Proving the ground-state spin of an octahedral d⁷ complex as the hopping varies

The cluster has seven orbitals and 11 electrons, with model parameters in eV:
- ion A: orbitals xz, yz, xy, z² and x²−y² at ε = −29.8, with z² and x²−y² raised by 1; U = 6, J = 0.8
- ligand L: orbitals z² and x²−y² at ε = 0; no interaction
Each atom has Σ εᵢnᵢ + U Σ nᵢ↑nᵢ↓, plus Kanamori's (U − 5J/2)nᵢnⱼ − 2J Sᵢ·Sⱼ + J(c†ᵢ↑c†ᵢ↓cⱼ↓cⱼ↑ + h.c.) for each pair of its orbitals. The hopping −t Σσ (c†ᵢσ cⱼσ + h.c.) has t = 2.04 for A(z²)–L(z²) and A(x²−y²)–L(x²−y²). Ligand orbitals are named after the d orbitals whose symmetry they share.

Let H(λ) be this Hamiltonian with every hopping multiplied by λ. E(S) is the finite model's lowest energy with 11 electrons and total spin S. Which spin is lowest at each point of 0.4 ≤ λ ≤ 1?

Lower bounds are rounded down, intervals where the spin is proved are rounded inwards, and those that contain a crossing outwards. Percentages come from the printed intervals.

Values on a grid prove nothing in between, but each E is a minimum of functions linear in λ, and so is concave. It therefore lies above the chord through any two lower bounds, between their points, and below the straight line ⟨H(λ)⟩ of any one trial state, whose slope is that state's hopping energy per unit λ. The lower bounds below come from verified Cholesky factorizations (the numbers of multiplets are 112 for S = 1/2 and 35 for S = 3/2; 0.1 s in all), and the lines from the lowest state at each point, rounded upwards.

λ | E(1/2) ≥ | line above E(1/2) | E(3/2) ≥ | line above E(3/2)
0.4 | −119.8199 | −118.2416 − 3.9454λ | −120.3565 | −119.3955 − 2.4023λ
0.7 | −121.1296 | −117.8452 − 4.6919λ | −121.1893 | −119.0465 − 3.061λ
0.735 | −121.2949 | −117.8037 − 4.7497λ | −121.2973 | −119.0114 − 3.1099λ
1 | −122.6014 | −117.516 − 5.0853λ | −122.1610 | −118.7765 − 3.3844λ

The lines above E(3/2) from λ = 0.4 and 0.7 meet at λ ≈ 0.52983, at a height of −120.6683. The rival chord, under E(1/2), is at −120.3867 there and clears both ends too, so S = 3/2 on that whole interval. Between λ = 1 and 0.735, the chord under E(3/2) minus the line −117.516 − 5.0853λ above E(1/2) goes from 0.4403 to −0.0436045, which gives S = 1/2 from 1 down to 0.759. The points were chosen one at a time, each near the middle of a long stretch that was still open. Using every interval's chords and the lines from its two ends, they decide this much:

point added | proved | share of the range left open
0.4 and 1 | S = 3/2 on (0.4, 0.648); S = 1/2 on (0.789, 1) | 24%
0.7 | S = 3/2 on (0.4, 0.732); S = 1/2 on (0.742, 1) | 1.7%
0.735 | S = 3/2 on (0.4, 0.73625); S = 1/2 on (0.73673, 1) | 0.080%

The quartet and the doublet cross somewhere in 0.73625 ≤ λ ≤ 0.73673. At λ = 0.735 their lines' slopes are −3.1099 and −4.7497, so raising λ favours the doublet.